A stack of three layers of electrons and holes

Fermions with the Coulomb interaction fill parallel planes, each with density 1/(πr_s²) and a neutralizing background in that plane, with no tunnelling. In Hartree units, we bound the ground-state energy per particle, ε, for d = 8, 20 and 40.

Layer | Height z | Charge | r_s | Flavours | Principal masses
1 | 0 | −1 | 15 | 2 | 2, 4
2 | d | −1 | 30 | 2 | 1, 4
3 | 2d | 1 | 20 | 2 | 1

Bounds on ε are rounded outwards (lower ones down, upper ones up). Gaps and the trial's gain come from the printed numbers.

A layer with ν flavours has kinetic energy at least t = 1/(ν m r_s²), and its Fermi sea has the exchange energy −8/(3π√ν r_s), with m the masses' geometric mean and exchange reduced by the ellipse. From above, each layer is independently a sea, a polarized sea or a crystal (a polarized determinant of Gaussians on a triangular lattice). Let x be its share of the particles.

Layer | Share x | t | Exchange | Best state | Kinetic | Potential
1 | 16/29 | 0.000786 | −0.0397 | crystal | 0.00546 | −0.06939
2 | 4/29 | 0.000278 | −0.0194 | crystal | 0.00228 | −0.03470
3 | 9/29 | 0.00125 | −0.0300 | crystal | 0.00592 | −0.05065
So Σxt = 0.00086 and ε ≤ −0.0536.

From below (Onsager, Lieb–Narnhofer), smear each charge of layer i, and its background, over a ball of radius Rᵢ, and let zᵢⱼ be the layers' distances. By Newton's theorem that can only lower repulsion, and leaves attraction alone if Rᵢ + Rⱼ ≤ zᵢⱼ. The smeared energy is positive, once the self-energies 3x/(5R) are added. A sheet's potential is −2πn|z|, so unsmearing the backgrounds costs xᵢ⟨|zᵢⱼ + h − h′| − zᵢⱼ⟩/r_s,j² for each ordered pair of layers, h and h′ being heights in their balls. Within a layer that's 18xR/(35r_s²). For hollow shells 3/5 and 18/35 become 1/2 and 2/3.

d = 8 | 1 | 2 | 3
R | 11.4 | 3.4 | 4.6
R/r_s | 0.76 | 0.11 | 0.23
self-energy | 0.02904 | 0.02434 | 0.04048
own background | 0.01438 | 0.00027 | 0.00184
Opposite charges about touch for 1–3 (11.4 + 4.6 ≤ 16) and 2–3 (3.4 + 4.6 ≤ 8). The overlap 1–2 (11.4 + 3.4 > 8) costs 0.00027. So ε ≥ 0.00086 − 0.09386 − 0.01649 − 0.00027, which certifies −0.1098.

d = 20 | 1 | 2 | 3
R | 16.2 | 8.6 | 11.4
R/r_s | 1.1 | 0.29 | 0.57
self-energy | 0.02043 | 0.00962 | 0.01633
own background | 0.02043 | 0.00068 | 0.00455
Opposite charges about touch for 2–3 (8.6 + 11.4 ≤ 20). The overlap 1–2 costs less than 0.00001. So ε ≥ 0.00086 − 0.04638 − 0.02566 − 0.00001, which certifies −0.0712.

d = 40 | 1 | 2 | 3
R | 16.2 | 20.9 | 19.1
R/r_s | 1.1 | 0.70 | 0.96
self-energy | 0.02043 | 0.00396 | 0.00975
own background | 0.02043 | 0.00165 | 0.00762
Opposite charges about touch for 2–3 (20.9 + 19.1 ≤ 40). No two layers' balls overlap. So ε ≥ 0.00086 − 0.03414 − 0.02970, which certifies −0.0630.

ε ≥ | d = 8 | d = 20 | d = 40
equal shells | −0.1332 (R = 4) | −0.0717 (R = 10) | −0.0663 (R = 14.9)
unequal shells | −0.0995 | −0.0700 | −0.0649
unequal balls | −0.1098 | −0.0712 | −0.0630
best gap/0.0545, the trial's gain over Σxt | 84% | 30% | 17%